Weighted cluster bounds for the attractive Hubbard model on a branched chain with three sites per cell at n = 1/2

Spin-½ electrons move on an infinite one-dimensional lattice with sites A, B and C in each cell. Each cell's bonds, with the far end's cell offset in brackets, are of three types:
  α: A–B
  β: A–C
  γ: B–B(1)
Coordination numbers are 2 for A, 3 for B, and 1 for C.

  H = −Σ_bonds t T_ij + Σ_sites U d_i,

with T_ij = Σ_σ (c†_iσ c_jσ + h.c.), n_i = n_i↑ + n_i↓ and d_i = n_i↑ n_i↓. Here t = 1 and U = −8. There are n = 1/2 electrons per site, or 3/2 per cell, and e is the ground-state energy per site. How well do clusters of 2 to 8 sites, and stars, bound e from below?

Bounds are rounded outwards (lower ones down, upper ones up), and levels are rounded down unless marked “about”; a tiny safety margin can shift even round values. Unless stated otherwise, gaps and percentages come from the printed numbers.

Single bonds. Sharing each site's terms equally among its bonds writes H − μ Σ n_i, with μ = −4.5, as a sum of two-site operators h.
  α, 1 per cell (1 = A, 2 = B): h = −T_12 − 4 d_1 − (8/3) d_2 + 2.25 n_1 + 1.5 n_2. With N = 0 to 4 electrons the lowest levels are 0, 1.875 − 0.125√73 ≥ 0.8069, −0.5262, 1.25 and 5/6.
  β, 1 per cell (1 = A, 2 = C): h = −T_12 − 4 d_1 − 8 d_2 + 2.25 n_1 + 4.5 n_2. The levels are 0, 3.375 − 0.125√145 ≥ 1.8698, 0.0612, 4.125 − 0.125√113 ≥ 2.7962 and 1.5.
  γ, 1 per cell (1 = B, 2 = B): h = −T_12 − (8/3)(d_1 + d_2) + 1.5(n_1 + n_2). The levels are 0, 0.5, 5/3 − (2/3)√13 ≥ −0.7371, 5/6 and 2/3.
A cell has ⟨Σ n_i⟩ = 1.5, so e ≥ [−0.5262 + 0 − 0.7371 − 4.5 × 1.5]/3 = −2.6711.

Stars. Give each site its own terms, with μ = −4.2, and half of each of its bonds. Its neighbours then enter through a single orbital 2, with hopping ½√(Σt²).
  A: Σt² = 2 × 1², so h = −√0.5 T_12 − 8 d_1 + 4.2 n_1, with lowest levels 0, 2.1 − 0.1√491 ≥ −0.1159, −0.3196, 2.3 − 0.1√411 ≥ 0.2726 and 0.4 for N = 0 to 4.
  B: Σt² = 3 × 1², so h = −√0.75 T_12 − 8 d_1 + 4.2 n_1, with lowest levels 0, 2.1 − 0.2√129 ≥ −0.1716, −0.4963, 2.3 − 0.2√109 ≥ 0.2119 and 0.4 for N = 0 to 4.
  C: Σt² = 1², so h = −0.5 T_12 − 8 d_1 + 4.2 n_1, with lowest levels 0, 2.1 − 0.1√466 ≥ −0.0588, −0.1458, 2.3 − 0.1√386 ≥ 0.3353 and 0.4 for N = 0 to 4.
So e ≥ [−0.3196 − 0.4963 − 0.1458 − 4.2 × 1.5]/3 ≥ −2.4206.

Upper bounds come from trial states. Uncorrelated sites, filled at random so as to minimize just the on-site terms, have energy −2. A BCS state (on-site pair amplitudes up to 0.44) gives e ≤ −2.1945. Matrix-product states of bond dimension 16, 40 and 100 give e ≤ −2.2283, −2.2318 and −2.2322. A gap is the distance from a lower bound to −2.2322, relative to the energy −2 + 2.2322 = 0.2322 gained over the uncorrelated sites.

Anderson's clusters. Averaging a ground state over the lattice's symmetries keeps its energy and gives equivalent terms equal means. So if a cluster operator h has the same total coefficient, for each type of term, as one cell of H − μ Σ n_i, then 3e − 1.5μ = ⟨h⟩, which is at least the lowest level λ of h over all sectors of particle number and Sᶻ. Each bound has its own best μ, and a cluster's means refer to a mixture of the lowest states of h with the right density. Several clusters (I, II, …) may share h, and then their λ add. In equal sharing, each of them counts once for every symmetric copy that it has per cell. The table gives the lower bound on e when each total is shared equally, and when the shares are optimized. Sites are named by position, so B1 is site B of cell 1.
row | sites | bonds | largest sector | equal weights | optimized | gap | seconds
(a) | A0 B0 C0; A0 B0 B1 | 1α 1β; 1α 1γ | 9 | −2.5440 | −2.4027 | 73% | <0.1
(b) | A0 B0 C0 B1 | 1α 1β 1γ | 36 | −2.3987 | −2.3760 | 62% | <0.1
(c) | A0 B0 C0 A1 B1 | 2α 1β 1γ | 100 | −2.3987 | −2.3662 | 58% | 0.1
(d) | B0 A1 B1 C1 B2 | 1α 1β 2γ | 100 | −2.3559 | −2.2645 | 14% | <0.1
(e) | A0 B0 C0 A1 B1 C1 | 2α 2β 1γ | 400 | −2.3651 | −2.3651 | 57% | 0.1
(f) | A0 B0 C0 A1 B1 C1 B2 | 2α 2β 2γ | 1225 | −2.3180 | −2.2589 | 11% | 1
(g) | B0 A1 B1 C1 A2 B2 C2 B3 | 2α 2β 3γ | 4900 | −2.3210 | −2.2447 | 5.4% | 6
With equal weights (e) and (g) each lose to some smaller cluster. Optimized, (d) with 5 sites beats every equal-weight row.

Number the sites as listed, from 1. Row (a) has bonds α 12, β 13 in I and α 12, γ 23 in II. Its optimized weights, at μ = −4.34, round to
  h on I = −0.24 T_12 − T_13 − 4.08 d_1 + 0.04 d_2 − 8 d_3 + 2.37 n_1 + 0.03 n_2 + 4.34 n_3.
  h on II = −0.76 T_12 − T_23 − 3.92 d_1 − 8.08 d_2 + 0.04 d_3 + 1.97 n_1 + 4.24 n_2 + 0.07 n_3.
With 0, 1, 2, … electrons the lowest levels are about 0.000, 0.003, 0.00004, 0.07, 0.14, 1.33, 1.44 on I; 0.00, −0.17, −0.700, −0.43, −0.697, 0.24, 0.60 on II. The proved minima give e ≥ [−0.0001 − 0.7000 − 4.34 × 1.5]/3 ≥ −2.4034. A separate certificate, not shown, has less rounded coefficients, and its own minima over all particle numbers give −2.4027.

Row (c) has bonds α 12 45, β 13, γ 25. Its optimized weights, at μ = −4.25, round to
  h = −0.76 T_12 − 0.24 T_45 − T_13 − T_25 − 8.02 d_1 + 0.02 d_4 − 4.61 d_2 − 3.39 d_5 − 8 d_3 + 4.25 n_1 + 2.46 n_2 + 1.79 n_5 + 4.25 n_3.
The levels are about 0.00, −0.04, −0.721, −0.722, −0.727, −0.705, −0.680, 0.18, 0.22, 1.43, 1.50. The proved minimum gives e ≥ [−0.7273 − 4.25 × 1.5]/3 ≥ −2.3675. A separate certificate with less rounded coefficients gives −2.3662.

Row (d) has bonds α 23, β 24, γ 13 35. Its optimized weights, at μ = −4.28, round to
  h = −T_23 − T_24 − (T_13 + T_35)/2 − 8 d_2 − 0.53(d_1 + d_5)/2 − 7.47 d_3 − 8 d_4 + 4.28 n_2 + 0.3(n_1 + n_5)/2 + 3.98 n_3 + 4.28 n_4.
The levels are about 0.00, 0.02, −0.372, −0.27, −0.374, −0.26, −0.363, 0.38, 0.35, 1.64, 1.68. The proved minimum gives e ≥ [−0.3742 − 4.28 × 1.5]/3 ≥ −2.2648. A separate certificate with less rounded coefficients gives −2.2645.

Row (f) has bonds α 12 45, β 13 46, γ 25 57. In its certificate, at μ = −4.29, h is the sum over rows of the coefficient times the average of the operators.
operators | equal share | mean at equal shares (uncertified) | optimized coefficient, rounded
T_ij on α bonds, total −1:
  T_12 | 1/2 | 0.73 | −0.16
  T_45 | 1/2 | 0.64 | −0.84
T_ij on β bonds, total −1:
  T_13 | 1/2 | 0.49 | −0.13
  T_46 | 1/2 | 0.10 | −0.87
T_ij on γ bonds, total −1:
  T_25 | 1/2 | 0.68 | −0.56
  T_57 | 1/2 | 0.84 | −0.44
d_i on A, total −8:
  d_1 | 1/2 | 0.46 | −1.24
  d_4 | 1/2 | 0.10 | −6.76
d_i on B, total −8:
  d_2 | 1/3 | 0.26 | −1.21
  d_5 | 1/3 | 0.56 | −6.9
  d_7 | 1/3 | 0.13 | 0.11
d_i on C, total −8:
  d_3 | 1/2 | 0.10 | −0.89
  d_6 | 1/2 | 0.01 | −7.11
n_i on A, total 4.29:
  n_1 | 1/2 | 1.00 | 0.67
  n_4 | 1/2 | 0.25 | 3.62
n_i on B, total 4.29:
  n_2 | 1/3 | 0.62 | 0.67
  n_5 | 1/3 | 1.28 | 3.66
  n_7 | 1/3 | 0.34 | −0.04
n_i on C, total 4.29:
  n_3 | 1/2 | 0.23 | 0.49
  n_6 | 1/2 | 0.03 | 3.8
The levels are about 0.00, −0.10, −0.337, −0.342, −0.343, −0.341, −0.324, −0.28, −0.26, −0.10, −0.07, 0.50, 0.60, 1.60, 1.74. The proved minimum gives e ≥ [−0.3426 − 4.29 × 1.5]/3 = −2.2592. A separate certificate with less rounded coefficients gives −2.2589. Equal weights let ⟨n_5⟩ exceed ⟨n_7⟩ by 0.94, and the optimum brings both to about 0.78.

Reweighting (f) gains 0.0591, or 69% of its gap at equal weights. By the unrounded bounds of separate runs, reweighting only n_i gives 29% of that gain, only d_i gives 26% and only T_ij gives 8%. Reweighting all but n_i gives 28%, all but d_i gives 32% and all but T_ij gives 80%.

The gap 0.0267 of (f) splits among the terms of H by the difference of their uncertified means:
term | coefficient per site | mean in the bound | in the best trial state | part of the gap
T_ij on α bonds | −1/3 | 0.53698 | 0.55011 | −0.0044
T_ij on β bonds | −1/3 | 0.28632 | 0.29857 | −0.0041
T_ij on γ bonds | −1/3 | 0.66540 | 0.47157 | 0.0646
d_i on A | −8/3 | 0.25626 | 0.28001 | −0.0633
d_i on B | −8/3 | 0.33675 | 0.32751 | 0.0246
d_i on C | −8/3 | 0.06798 | 0.06453 | 0.0092
These approximate parts add up to 0.0266.

Result: −2.2447 ≤ e ≤ −2.2322, a gap of 5.4%. The lower bound comes from row (g), by a separate certificate that is not shown. The best mean-field energy found, −2.1945, is too high by 0.0377 to 0.0502.